The hyperfine ground state of an organic triplet with 12 nuclei

A spin 1, S₁, has H = Σ A S₁·I (model values, MHz) with 2 × ¹H (I = 1/2, A = 24), 2 × ¹³C (I = 1/2, A = 15), 4 × ¹³C (I = 1/2, A = 8), 1 × ¹³C (I = 1/2, A = 2), 1 × ¹³C (I = 1/2, A = 1) and 2 × ¹H (I = 1/2, A = −10). Bound the lowest energy E₀.

Bounds are rounded outwards (lower ones down, upper ones up), term by term in the sums for δ. Errors come from the printed bounds.

E₀ is at least the sum of the minima of H's parts, and for spins a ≤ b a dot product lies between −a(b+1) and ab. Nucleus by nucleus, E₀ ≥ −2×24×(1/2)×(1 + 1) − 2×15×(1/2)×(1 + 1) − 4×8×(1/2)×(1 + 1) − 2×(1/2)×(1 + 1) − 1×(1/2)×(1 + 1) − 2×10×1×(1/2) = −123.

Call the groups' total spins S₂ to S₇. A star of bonds has no sign problem, so by Perron–Frobenius the ground state has each at its largest size, K = 2×1/2 = 1 for S₂, 2×1/2 = 1 for S₃, 4×1/2 = 2 for S₄, 1/2 for S₅, 1/2 for S₆ and 2×1/2 = 1 for S₇. Lieb–Mattis gives its total spin, S = |1 + 1 + 2 + 1/2 + 1/2 − 1 − 1| = 3. The collinear state gives E₀ ≤ −1×(24×1 + 15×1 + 8×2 + 2×1/2 + 1×1/2 + 10×1) = −66.5, and group by group E₀ ≥ −24×1×(1 + 1) − 15×1×(1 + 1) − 8×1×(2 + 1) − 2×(1/2)×(1 + 1) − 1×(1/2)×(1 + 1) − 10×1×1 = −115.

Slice the couplings into nested layers, each with one coupling to a sum of spins S(…):
  9 S₁·S₂ ≥ −9×1×(1 + 1) = −18
  7 S₁·S(2,3) ≥ −7×1×(2 + 1) = −21
  6 S₁·S(2,3,4) ≥ −6×1×(4 + 1) = −30
  S₁·S(2,3,4,5) ≥ −1×1×(9/2 + 1) = −5.5
  S₁·S(2…6) ≥ −1×1×(5 + 1) = −6
  −10 S₁·S₇ ≥ −10×1×1 = −10
So E₀ ≥ −90.5.

The negative couplings give at least −10, and the positive ones can be treated better. Split S₁ into 2 spins 1/2, and minimize each alone. For spin 1/2 and A > 0 the ground state has every group up and the central spin down, mixed with single flip-flops. Its energy is −ΣAK/2 − δ, where the secular equation reads δ = Σ A²K/(2ΣAK + 2δ − A). Here 2ΣAK = 113 and A²K = 24²×1 = 576, 15²×1 = 225, 8²×2 = 128, 2²×1/2 = 2, 1²×1/2 = 0.5. The right side falls with δ, so upper and lower bounds alternate, starting from half the largest A:
  δ ≤ 12 gives δ ≥ 576/113 + 225/122 + 128/129 + 2/135 + 0.5/136 ≥ 5.097 + 1.844 + 0.992 + 0.014 + 0.003 = 7.95
  δ ≥ 7.95 gives δ ≤ 576/104.9 + 225/113.9 + 128/120.9 + 2/126.9 + 0.5/127.9 ≤ 5.491 + 1.976 + 1.059 + 0.016 + 0.004 = 8.546
  δ ≤ 8.546 gives δ ≥ 576/106.092 + 225/115.092 + 128/122.092 + 2/128.092 + 0.5/129.092 ≥ 5.4292 + 1.9549 + 1.0483 + 0.0156 + 0.0038 = 8.4518
  δ ≥ 8.4518 gives δ ≤ 576/105.9036 + 225/114.9036 + 128/121.9036 + 2/127.9036 + 0.5/128.9036 ≤ 5.439 + 1.9582 + 1.0501 + 0.0157 + 0.0039 = 8.4669
So E₀ ≥ −10 − 2×(113/4 + 8.4669) = −83.4338.

From above, couple spins of sizes a and b to c (a ⊗ b → c), step by step. In a coupled state Sᵢ acts as gᵢS(X) (projection theorem), with g = 1 at first. Joining X to Y adds the energy G times the product S(X)·S(Y), where G = Σ A gᵢgⱼ over the bonds between them:
  Align S(1,7) to 2: g = 1/2, inner bonds −10×1 = −10.
  Align S(2,3,4) to 4: g = 1/4 for spin 1 and 1/2 for spin 2.
  Align S(5,6) to 1: g = 1/2.
  S(1,7) with S(2,3,4), 2 ⊗ 4 → 2: product (6 − 6 − 20)/2 = −10, G = 24×(1/4)×(1/2) + 15×(1/4)×(1/2) + 8×(1/2)×(1/2) = 6.875, energy −68.75; g scales by (6 − 10)/6 = −2/3 and 5/3.
  S(1,2,3,4,7) with S(5,6), 2 ⊗ 1 → 3: product (12 − 6 − 2)/2 = 2, G = 2×(−1/3)×(1/2) + 1×(−1/3)×(1/2) = −0.5, energy −1.
So E₀ ≤ −10 − 68.75 − 1 = −79.75, with S = 3.

Diagonalizing 127 states certifies −82.352 ≤ E₀ ≤ −82.351 MHz. Measured from the upper end, and relative to the 15.851 that it gains below the collinear state, the errors are 256% for nuclei, 206% for groups, 51% for layers, 6.8% for δ and 16% for the coupled state. At total Sᶻ = 3, ⟨Sᶻ⟩ ≈ −0.653 for S₁, 0.736 for S₂, 0.821 for S₃, 1.808 for S₄, 0.494 for S₅, 0.498 for S₆ and −0.704 for S₇.